Delsarte–Yudin and Cohn–Woo three-point bounds for 68 particles on the sphere S⁷ with the Yukawa repulsion exp(−2r)/r

N = 68 classical particles lie on the unit sphere in ℝ⁸, and r is the chord between two. The energy E sums exp(−2r)/r over all 2278 pairs, and E₀ is its minimum.

Bounds are rounded outwards (lower ones down, upper ones up). The percentages that pairs and triples leave or close come from the printed bounds.

Write exp(−2r)/r as f(t), with t = x·y = 1 − r²/2. The zonal polynomials of S⁷ are P₁ = t, P₂ = (8t² − 1)/7, P₃ = (10t³ − 3t)/7, P₄ = (40t⁴ − 20t² + 1)/21, P₅ = (56t⁵ − 40t³ + 5t)/21, … By the addition theorem, each structure factor S_k = 1 + (1/34) Σ_pairs P_k(t) is a sum of squares. For h = Σ c_k P_k,
E = 2312 c₀ − 34 h(1) + Σ_pairs (f − h) + 34 Σ_(k≥1) c_k S_k,
so E₀ ≥ 2312 c₀ − 34 h(1) if h ≤ f and c₁, c₂, … ≥ 0.

Where should h touch f? The uniform moments are ⟨t^j⟩ = 0, 1/8, 0, 3/80, 0, … If S₁ to S_m vanished, a particle's 67 partners would have Σ t^j = 68⟨t^j⟩ − 1 = −1, 15/2, −1, 31/20, −1, … up to j = m. Rule m, the Gauss or Radau quadrature for these sums, puts w partners at each root t of a polynomial. As f's derivatives are nonnegative, its Hermite interpolant there is an h ≤ f. Each has c_k ≥ 0, and proves E₀ ≥ 34 Σ w f. The last column is the rule's own 1 + Σ w P_(m+1)(t), which no real configuration can make negative. All entries are calculated from the unrounded t and w.
m | polynomial | t (w) | f(t) | lower bound | S_(m+1)
1 | 67t + 1 | −0.015 (67) | 0.04062 | 92.5 | −8.6
2 | (t + 1)(132t − 13) | −1 (6.92), 0.098 (60.08) | 0.009158, 0.05078 | 105.8 | −8.4
3 | 118t² + 14t − 13 | −0.396 (29.09), 0.278 (37.91) | 0.02115, 0.07522 | 117.87 | −1.2
4 | (t + 1)(130t² + 2t − 13) | −1 (0.89), −0.324 (32.43), 0.309 (33.68) | 0.009158, 0.02372, 0.08096 | 119.141 | 0.24
At m = 5, 60t³ + 70t² − 4t − 7 has a root outside (−1, 1). Rule 4 has S₆ = 3.5, S₇ = 0.018, S₈ = 1.0, S₉ = 0.16, S₁₀ = 2.2, and nothing negative up to k = 18, so by duality those degrees add nothing.

For an explicit h of degree 4, round the nodes to −1, −0.3, −0.3, 0.3, 0.3 (doubled where h is tangent). Calculated unrounded and shown to 6 decimals, f's divided differences are
order 0: 0.009158, 0.024658, 0.024658, 0.079288, 0.079288
order 1: 0.022143, 0.040068, 0.09105, 0.190656
order 2: 0.025607, 0.08497, 0.166009
order 3: 0.045664, 0.135064
order 4: 0.06877
h = 0.009158 + 0.022143(t + 1) + 0.025607(t + 1)(t + 0.3) + 0.045664(t + 1)(t + 0.3)² + 0.06877(t + 1)(t + 0.3)²(t − 0.3)
= 0.041236 + 0.078894t + 0.113111t² + 0.135064t³ + 0.06877t⁴
= 0.057954 + 0.119414 P₁ + 0.129059 P₂ + 0.094545 P₃ + 0.036104 P₄.
Here f − h = (t + 1)(t + 0.3)²(t − 0.3)² f⁽⁵⁾(ξ)/120 ≥ 0, h(1) = 0.43708 and E₀ ≥ 119.12.

Could real particles follow rule 4? Call its shells A, B, C. The polynomials ℓ_a = Σ ℓ_ak P_k that are 1 on shell a and 0 on the others are 0.0283 + 0.0174 P₁ + 0.9891 P₂, 0.4294 − 1.6166 P₁ − 2.046 P₂, 0.5424 + 1.5993 P₁ + 1.0569 P₂. Sums of their products would be uniform averages, so a pair in shell c, at t, would carry 68 Σ ℓ_ak ℓ_bk P_k(t)/n_k − ℓ_a(1)δ_bc − ℓ_b(1)δ_ac triangles with the other sides a and b, where n_k = 1, 8, 35 counts harmonics. The table uses the unrounded t and ℓ, and takes each triangle on one of its sides.
ab on c | Gram determinant | count
AA on A | −4 | −0.117
AB on A | −1.753 | 0.366
AC on A | −0.478 | −0.362
BB on A | −0.42 | −1.545
BC on A | −0.0002 | 33.611
CC on A | −0.381 | 0.433
BB on B | 0.617 | 11.62
BC on B | 0.76 | 19.854
CC on B | 0.643 | 12.909
CC on C | 0.773 | 20.241
The count is negative for AA on A, AC on A and BB on A. The count is positive, although a negative determinant forbids the triangle, for AB on A, BC on A and CC on A.

For three distinct particles x, y, z let u = x·y, v = x·z, p = y·z − uv and q = (1 − u²)(1 − v²). The zonal polynomials of the azimuths about x become Q₀ = 1, Q₁ = p, Q₂ = (7p² − q)/6, Q₃ = (3p³ − pq)/2, Q₄ = (33p⁴ − 18p²q + q²)/16, Q₅ = (143p⁵ − 110p³q + 15pq²)/48, … Averaged over triples, M_k[i, j] = 66⟨u^i v^j Q_k⟩ + ⟨u^(i+j) (1 − u²)^k⟩ is positive semidefinite, by the same addition theorem, and the Gram determinant requires q ≥ p². A semidefinite program adds this up to total degree D, and interval arithmetic verifies its bound.
D | moments | nearest shells t (w) with w > 0.06, uncertified | lower bound | seconds
8 | 40 | −1 (0.9), −0.32 (32.4), 0.31 (33.7) | 119.162 | 0.4
10 | 66 | −1 (0.8), −0.88 (0.2), −0.33 (29.9), −0.24 (2.7), 0.31 (33.4) | 119.196 | 0.9
12 | 101 | −1 (0.8), −0.56 (1), −0.31 (31.7), 0.13 (0.5), 0.31 (33) | 119.217 | 3.3
14 | 146 | …, −0.59 (0.7), −0.32 (31.4), −0.15 (0.6), 0.14 (0.8), 0.31 (32.6) | 119.230 | 14
16 | 203 | …, −0.44 (0.7), −0.31 (31.3), 0.13 (0.3), 0.24 (1.8), 0.31 (31.4) | 119.232 | 16

The best of 1000 numerical descents has, numerically, 2 kinds of site (36 + 32), with t from −1 to 0.423. Its verified energy gives 119.232 ≤ E₀ ≤ 119.519. Random positions average 142.74, so the correlation energy (the amount that the upper bound saves) is 23.22. Pairs alone leave 1.6% of the correlation energy. Triples close 5.6% of that at D = 8, 14.6% at D = 10, 20.1% at D = 12, 23.5% at D = 14 and 24.1% at D = 16, leaving 1.2%.

At D = 10 the gain over pairs (uncertified) falls to 84% without M₀, 18% without M₁, 44% without M₂ and 32% without M₃. It stays above 95% without any one of q ≥ p², M₄ and M₅. At D = 16, S₁ to S₆ are 0, 0.00033, 0, 0.033, 0.27, 3.3 in the relaxed optimum (where 0 means under 10⁻⁴) and 0, 0.0073, 0, 0.028, 0.58, 2.8 in the trial. On the trial, the certificate's slack comes from penalized triangles (38%), M₃ (31%), M₂ (18%), M₄ (6%) and smaller terms (7%). No pair's slack can exceed the gap, so interval bounds on it show that a ground state has every r ≥ 0.31.